Ground-state bootstrap of coupled anharmonic modes

On the whole of ℝ², with ħ = 1, H = ½(p_x² + p_y²) + V and
  V = 0.5x² + 0.5x⁴ + y⁴ + 0.25x²y − y.
Bound the ground energy E₀ on both sides.

Bounds, including derived ones, are rounded outwards (lower ones down, upper ones up). Widths and growth factors come from the printed numbers, and keep two significant digits.

The ground state is invariant under x → −x. The partial derivatives of V are
  V_x = 2x³ + 0.5xy + x
  V_y = 4y³ + 0.25x² − 1
Stationarity, ⟨[H, O]⟩ = 0, gives
  O = xp_x: ⟨p_x²⟩ = 2⟨x⁴⟩ + 0.5⟨x²y⟩ + ⟨x²⟩
  O = yp_y: ⟨p_y²⟩ = 4⟨y⁴⟩ + 0.25⟨x²y⟩ − ⟨y⟩
  O = p_y: 4⟨y³⟩ + 0.25⟨x²⟩ − 1 = 0
So E₀ = ⟨ε⟩, with ε = 1.5x⁴ + 3y⁴ + 0.625x²y + x² − 1.5y.

Every state has ⟨O†O⟩ ≥ 0, and the ground state also has ⟨O†[H, O]⟩ ≥ 0, as O cannot lower its energy. For O = ∂_x + W, with a polynomial W, these are ⟨P⟩ ≥ 0 and ⟨N⟩ ≥ 0, where
  P = xV_x + W² − W_x, N = ½V_xx − 2WV_x + 0.5|∇W|², and likewise in the other variables.

From below:
  O = ∂_x + 1.4x: P₁ = 2x⁴ + 0.5x²y + 2.96x² − 1.4
  O = ∂_y − 0.5 + 1.2y + 0.2x² + 0.6y²: P₂ = 0.04x⁴ + 0.24x²y² + 4.36y⁴ + 0.73x²y + 1.44y³ − 0.2x² + 0.84y² − 3.4y − 0.95
  ε − 0.5P₁ − 0.5P₂ = 0.48x⁴ − 0.12x²y² + 0.82y⁴ + 0.01x²y − 0.72y³ − 0.38x² − 0.42y² + 0.2y + 1.175
This equals 0.9 + vᵀGv, where the positive pivots of G's Gaussian elimination show that it is a sum of squares:
  v = (y², x², y, 1), G = [0.82, −0.06, −0.36, −0.32; −0.06, 0.48, 0.005, −0.19; −0.36, 0.005, 0.22, 0.1; −0.32, −0.19, 0.1, 0.275], pivots ≈ 0.82, 0.48, 0.061, 0.013
Hence E₀ ≥ 0.9.

From above:
  O = ∂_x + 2x: N₃ = −8x⁴ − 2x²y − x² + 0.25y + 2.5
  O = ∂_y + 2.6y: N₄ = −20.8y⁴ − 1.3x²y + 6y² + 5.2y + 3.38
  −ε − 0.3N₃ − 0.2N₄ − 0.2V_y = 0.9x⁴ + 1.16y⁴ + 0.235x²y − 0.8y³ − 0.75x² − 1.2y² + 0.385y − 1.226
This equals −1.8 + vᵀGv:
  v = (y², x², y, 1), G = [1.16, 0, −0.4, −0.68; 0, 0.9, 0.1175, −0.375; −0.4, 0.1175, 0.16, 0.1925; −0.68, −0.375, 0.1925, 0.574], pivots ≈ 1.2, 0.90, 0.0067, 0.012
Hence E₀ ≤ 1.8.

Give weight 1 to x and y and weight 2 to each momentum. Both conditions, for all O up to a total weight, and stationarity, for products of two such O, form a semidefinite program in the moments. Its least and greatest ⟨H⟩ bound E₀, and its duals are checked exactly. The width between the bounds is relative to the zero-point energy, E₀ − min V ≈ 1.70.

constraints | free moments | lower | upper | width | seconds
⟨V⟩ with position moments only | 8 | −0.4725 | none | — | 0.02
weight 2, without ⟨O†[H, O]⟩ ≥ 0 | 7 | 0.97 | none | — | 0.03
weight 2 (8 operators) | 10 | 0.97 | 1.76 | 0.46 | 0.04
weight 3 (16 operators) | 20 | 1.2210 | 1.250 | 0.017 | 0.08
weight 4 (30 operators) | 30 | 1.225366 | 1.22594 | 3.4×10⁻⁴ | 0.2
weight 5 (50 operators) | 48 | 1.22538689 | 1.22538743 | 3.2×10⁻⁷ | 0.8
weight 6 (80 operators) | 65 | 1.22538693 | 1.22538694 | 5.9×10⁻⁹ | 3

Trial states give E₀ ≤ 1.22587 (Hartree product) and E₀ ≤ 1.22538694 (44 oscillator states a variable). The bootstrap's upper bound passes the first at weight 5.

With constraints left out at weight 4, each bound's distance from the opposite end of the best interval, [1.22538693, 1.22538694], grows by the factor in brackets:

restriction | lower | upper
no product of two momenta | 1.22525 (×6.5) | 1.22631 (×1.7)
⟨O†O⟩ only without momenta | 1.03 (×9300) | 1.310 (×150)
⟨O†O⟩ only to weight 3 | 1.2234 (×95) | 1.2336 (×15)
no O of weight 4 acts on x | 1.22482 (×27) | 1.2337 (×15)
no O of weight 4 acts on y | 1.2216 (×180) | 1.242 (×30)

The same constraints bound other means. The further columns are uncertified.

mean of | certified at weight 4 | a loose optimum at weight 2, without ⟨O†[H, O]⟩ ≥ 0 | Hartree product state
y | [0.29187, 0.29267] | 0.20 | 0.29
x² | [0.29939, 0.29966] | 0.37 | 0.30
y² | [0.35064, 0.35120] | 0.40 | 0.35
x²y² | [0.10322, 0.10367] | 0.15 | 0.11
x⁴ | [0.25074, 0.25101] | 0.14 | 0.25
p_x² | [0.84299, 0.84324] | 0.68 | 0.84

The covariance of x² and y² is in [−0.00203, −0.00130], so they are anticorrelated. The variance of y is at least 0.264, so the dipole sum rule makes its polarizability at least 4 × 0.264² ≥ 0.278. The harmonic approximation min V + ½Σω, with min V ≈ −0.4725 and ω ≈ 1.147, 2.182, gives 1.192, which is provably too low.